A moment hierarchy for Mn₁₆ as a pair of 8-rings joined by one bond

All 16 sites are Mn²⁺ (s = 5/2). H = Σ J Sᵢ·Sⱼ over 17 bonds (model values, cm⁻¹):
J = 3 on 1–9
J = 1 on 1–2, 1–8, 2–3, 3–4, 4–5, 5–6, 6–7, 7–8, 9–10, 9–16, 10–11, 11–12, 12–13, 13–14, 14–15, 15–16
It has 2.8×10¹² states and 8 site symmetries. Enclose its ground-state energy E₀.

Bounds are rounded outwards (lower ones down, upper ones up). Gaps and percentages come from the printed bounds.

Luttinger–Tisza. As a matrix, J + diag(μ) ⪰ 0 for μ = 5 on {1,9} and 2 on {2…8,10…16}. Then H + ½Σ μSᵢ² is a sum of squares, and E₀ ≥ −½Σ μ s(s+1) = −½(2×5×8.75 + 14×2×8.75) ≥ −166.25. With s² instead, unentangled states have ⟨H⟩ ≥ −118.75.

Or split H into solvable pieces and their symmetry images, and add up the minima. S(A) sums the spins on the sites A:
  S₁·S(2,8,9) ≥ −(5/2)×(15/2 + 1) = −21.25; likewise S₉·S(1,10,16)
  S₃·S(2,4) ≥ −(5/2)×(5 + 1) = −15; likewise S₇·S(6,8), S₁₁·S(10,12) and S₁₅·S(14,16)
  S₅·S(4,6) ≥ −(5/2)×(5 + 1) = −15; likewise S₁₃·S(12,14)
  S₁·S₉ ≥ −(5/2)×(5/2 + 1) = −8.75
Pairs in several pieces get their full J: 3×1 = 3 on 1–9 (and pairs equivalent by symmetry). So E₀ ≥ −2×21.25 − 4×15 − 2×15 − 8.75 = −141.25. Luttinger–Tisza's optimum would make S₁·S(2,8,9) ≈ −26.2, below its minimum.

Matrix-product states of spin 0 keeping 10, 30 and 100 multiplets (3 s) certify E₀ ≤ −135.29, −135.405 and −135.406. From below, minimize ⟨H⟩ over moments that obey ⟨O†O⟩ ≥ 0 for O in a growing span of operators, and two commutator conditions that any ground state meets. Quadratics are Sᵢ·Sⱼ, Sᵢ×Sⱼ and the symmetric traceless tensors SᵢᵃSⱼᵇ (also with i = j). Gaps are relative to the best trial energy, −135.406:
  the identity and the 16 spins, which is Luttinger–Tisza with the best μ (31 moments, <0.1 s): E₀ ≥ −166.25, gap 23%
  + quadratics on the 17 bonds (188 moments, <0.1 s): E₀ ≥ −136.65, gap 0.92%
  + quadratics on 37 pairs within distance 2 (474 moments, 0.2 s): E₀ ≥ −136.19, gap 0.58%
  + quadratics on all 120 pairs (1283 moments, 3 s): E₀ ≥ −135.77, gap 0.27%
  + ⟨[H, Sᵢ·Sⱼ×Sₖ]⟩ = 0 (1283 moments, 3 s): E₀ ≥ −135.75, gap 0.25%
  + ⟨[O†, [H, O]]⟩ ≥ 0 (1283 moments, 8 s): E₀ ≥ −135.66, gap 0.19%
  + Sᵢ(Sⱼ·Sₖ) and Sᵢ·Sⱼ×Sₖ on connected sites (2093 moments, 10 s): E₀ ≥ −135.454, gap 0.035%
So −8.4659 ≤ E₀/16 ≤ −8.4628. Entanglement gains at least −118.75 + 135.406 = 16.656 cm⁻¹, and the enclosure's width, 0.048, is 0.29% of that.

The quadratics gain 30.48 in reaching −135.77. That bound falls to −137.67 (6% of the gain lost) without Sᵢ·Sⱼ, falls to −156.00 (66% of the gain lost) without Sᵢ×Sⱼ and barely changes without the tensors.

Uncertified mean ⟨Sᵢ·Sⱼ⟩ in the last relaxation (trial state in brackets), for 33 of the 120 pairs:
  distance 1: −6.48 (−6.47) on 4 pairs like 1–2, −7.46 (−7.46) on 1–9, −7.33 (−7.33) on 4 pairs like 2–3, −7.22 (−7.21) on 4 pairs like 3–4, −7.25 (−7.24) on 4 pairs like 4–5
  distance 2: 5.36 (5.36) on 4 pairs like 1–3, 5.69 (5.69) on 4 pairs like 1–10
  distance 3: −5.06 (−5.07) on 4 pairs like 1–4
  distance 4: 4.93 (4.95) on 2 pairs like 1–5
  distance 5: −4.75 (−4.77) on 2 pairs like 1–13
The pieces' gap of 4.3% arises as the trial state's unrounded correlations give S₁·S(2,8,9) ≈ −20.41 against −21.25, S₃·S(2,4) ≈ −14.54 against −15, S₅·S(4,6) ≈ −14.49 against −15 and S₁·S₉ ≈ −7.5 against −8.75.

With ⟨H⟩ at most the trial energy, quadratics and commutators certify that in any ground state ⟨Sᵢ·Sⱼ⟩, averaged over the 4 pairs like 1–2, is in [−6.56, −6.34], below the unentangled limit −6.25. Likewise S(S+1) ≤ 2.2, so the total spin is at most 1. As no loop is frustrated, Lieb–Mattis does better, and gives exactly 0.